Classical Heisenberg spins on the tetragonal hyperhoneycomb net, with J₁, J₁′, J₂ and J₂′

The infinite tetragonal hyperhoneycomb net has sites (0,1,−1), (0,0,0), (0,0,2), (1,0,3), repeated with periods (2,0,0), (0,2,0) and (1,1,6), with metric R² = 3x² + 3y² + z². Each site has a classical unit vector S in three dimensions, and H = Σ J Sᵢ·Sⱼ, counting each pair once, with couplings labelled by symmetry class.

class | R² | example | pairs per site
1 | 4 | (0,1,−1) to (0,0,0), Δz = ±1 | 1
1′ | 4 | (0,0,0) to (0,0,2), Δz = ±2 | 1/2
2 | 12 | (0,0,0) to (1,0,3), Δz = ±3 | 2
2′ | 12 | (0,0,0) to (0,2,0), ends share 1 class-1 neighbour | 1

Bound the ground-state energy per site, E₀, for (J₁, J₁′, J₂, J₂′) = (20, 11, 3, 7), (12, 7, 5, −2), (6, 5, 2, −3) and (−6, 2, 3, 4).

Decimal bounds are rounded outwards (lower ones down, upper ones up). Gaps come from the printed bounds.

The Luttinger–Tisza method relaxes |S| = 1 on every site to ⟨|S|²⟩ = 1 on average. The energy is then a quadratic form in Fourier modes, so E₀ ≥ min λ(k), where λ is the lowest eigenvalue of Λ = ½ Σ J e^(ik·r), summed over the separations r from one sublattice to another. Here k·r = ux + vy + wz, and the sublattices are those of (0,0,0), (0,0,2), (1,0,3) and (0,1,−1). The nonzero upper entries are
Λ₁₁ = Λ₄₄ = J₂′ cos 2v
Λ₁₂ = Λ₃₄ = (1/2)J₁′ e^(2iw)
Λ₁₃ = Λ₂₄ = (1/2)J₂(e^(i(u+3w)) + e^(i(v−3w)) + e^(i(−v−3w)) + e^(i(−u+3w)))
Λ₁₄ = (1/2)J₁(e^(i(v−w)) + e^(i(−v−w)))
Λ₂₂ = Λ₃₃ = J₂′ cos 2u
Λ₂₃ = (1/2)J₁(e^(i(u+w)) + e^(i(−u+w)))

Symmetric points of the zone, with some exact eigenvalues, are:
k₁ = (0°, 0°, 0°): (J₁′ + 2J₂′ − 2J₁ − 4J₂)/2, (2J₁ − J₁′ − 4J₂ + 2J₂′)/2, (4J₂ + 2J₂′ − 2J₁ − J₁′)/2, (2J₁ + J₁′ + 4J₂ + 2J₂′)/2
k₂ = (0°, 0°, 30°)
k₃ = (90°, 0°, 15°)
k₄ = (90°, 90°, 0°): (−J₁′ − 2J₂′)/2 (×2), (J₁′ − 2J₂′)/2 (×2)
k₅ = (90°, 90°, 15°): (−J₁′ − 2J₂′)/2 (×2), (J₁′ − 2J₂′)/2 (×2)

For (20, 11, 3, 7), in terms of each class's mean C = ⟨Sᵢ·Sⱼ⟩, the energy per site is E = 20C₁ + (11/2)C₁′ + 6C₂ + 7C₂′ ≥ −77/2. A squared sum of the spins a, b, c, … of a cluster is never negative, and averaging it over the cluster's symmetry images constrains these means. Brackets give the classes of its pairs. Elaborate squares can do better than simple ones, but are listed only where they match the best bound from λ.
On the equilateral triangle a (0,1,−3), b (0,0,0), c (0,2,0) [ab, ac in class 2; bc in 2′], L₁ = ⟨|b + c − a|²⟩ = 3 − 4C₂ + 2C₂′ ≥ 0.
On the centred triangle a (0,−1,−1), b (0,1,−1), c (0,0,0), d (0,0,2) [ac, bc in 1; cd in 1′; ad, bd in 2; ab in 2′], ⟨|2a + 2b + 3c + d|²⟩ = 18 + 24C₁ + 6C₁′ + 8C₂ + 8C₂′, so L₂ = 9 + 12C₁ + 3C₁′ + 4C₂ + 4C₂′ ≥ 0. So E + 16 = (1/6)L₁ + (5/3)L₂ + (1/2)(1 + C₁′) ≥ 0.
In floating point, λ = −27/2, −13.7425, −13.9051, −25/2, −25/2 at the symmetric points. The least found is −16, at k = (60°, 60°, 0°).
Coplanar spins at azimuth k·r + φ on the site at r (one φ for each sublattice), with k = (60°, 60°, 0°), φ = (0°, 180°, 0°, 180°), all at polar angle 90° (as whenever none is given), have C = (−1/2, −1, 1/2, −1/2) and E = −16. So E₀ = −16. Relative to the size of the upper bound, the gaps were 141% (bonds) and 0 (squares). The lower bound used only ⟨|S|²⟩ = 1, so it holds for every mode. The uniform mode has eigenvalue 77/2, so at magnetization M, E ≥ −16 + (109/2)M², and a field h ≥ 109, which adds −hM, saturates the spins.

For (12, 7, 5, −2), E = 12C₁ + (7/2)C₁′ + 10C₂ − 2C₂′ ≥ −55/2.
On (0,1,−1), (0,0,0), (0,0,2) [ab in 1; bc in 1′; ac in 2], ⟨|2a + b + c|²⟩ = 6 + 4C₁ + 2C₁′ + 4C₂, so L₃ = 3 + 2C₁ + C₁′ + 2C₂ ≥ 0. So E + 41/2 = (7/2)L₃ + 5(1 + C₁) + 3(1 + C₂) + 2(1 − C₂′) ≥ 0.
Here λ = −41/2, −29/2, −14.1394, −3/2, −3/2 at the symmetric points. The least found is −41/2, at k₁.
Collinear spins with k = (0°, 0°, 0°), φ = (0°, 0°, 180°, 180°) have C = (−1, 1, −1, 1) and E = −41/2. So E₀ = −41/2. The gaps were 34% (bonds) and 0 (squares).

For (6, 5, 2, −3), E = 6C₁ + (5/2)C₁′ + 4C₂ − 3C₂′ ≥ −31/2.
On the sites of L₂, L₄ = ⟨|a + b + 2c + d|²⟩ = 7 + 8C₁ + 4C₁′ + 4C₂ + 2C₂′ ≥ 0. So E + 32/3 = (1/6)L₂ + (4/3)L₃ + (1/6)L₄ + 4(1 − C₂′) ≥ 0.
Here λ = −21/2, −19/2, −9.0208, 1/2, 1/2 at the symmetric points. The least found is −10.5083, at k = (0°, 0°, 6.7°). A grid of N steps along each reciprocal period misses at most B(2π/N)²/8, where B sums bounds on Λ's second derivatives in those phases. With B = 73/6, the grids N = 8, 64, 8192 (refined only where needed, in interval arithmetic) have the least λ = −10.5078, −10.5083, −10.5083, and so prove E₀ ≥ −11.45, −10.523, −10.5084, in 0.5 s.
Coplanar spins with k = (0°, 0°, 6.7°), φ = (0°, 19.9°, 180°, −160.1°) have C = (−0.97358, 0.83581, −0.93909, 1) and E ≤ −10.5083. So −10.5084 ≤ E₀ ≤ −10.5083. The gaps were 48% (bonds), 1.5% (squares) and 0.00095% (Luttinger–Tisza, all from the grid and rounding).

For (−6, 2, 3, 4), E = −6C₁ + C₁′ + 6C₂ + 4C₂′ ≥ −17.
On (0,1,−1), (0,0,0), (0,2,0) [ab, ac in 1; bc in 2′], L₅ = ⟨|2b + 2c − 3a|²⟩ = 17 − 24C₁ + 8C₂′ ≥ 0.
On the sites of L₁, L₆ = ⟨|3a + 2b + 2c|²⟩ = 17 + 24C₂ + 8C₂′ ≥ 0. So E + 19/2 = (1/4)L₅ + (1/4)L₆ + (1 + C₁′) ≥ 0.
Here λ = −9, −2.0828, −7.1231, −5, −5 at the symmetric points. The least found is −19/2, at k = (41.4°, 41.4°, 0°).
Coplanar spins with k = (41.4°, 41.4°, 0°), φ = (0°, 180°, 180°, 0°) have C = (0.75011107, −1, −0.75011107, 0.12533323) and E ≤ −9.4999. So −19/2 ≤ E₀ ≤ −9.4999. The gaps were 79% (bonds) and 0.0011% (squares, at the level of rounding).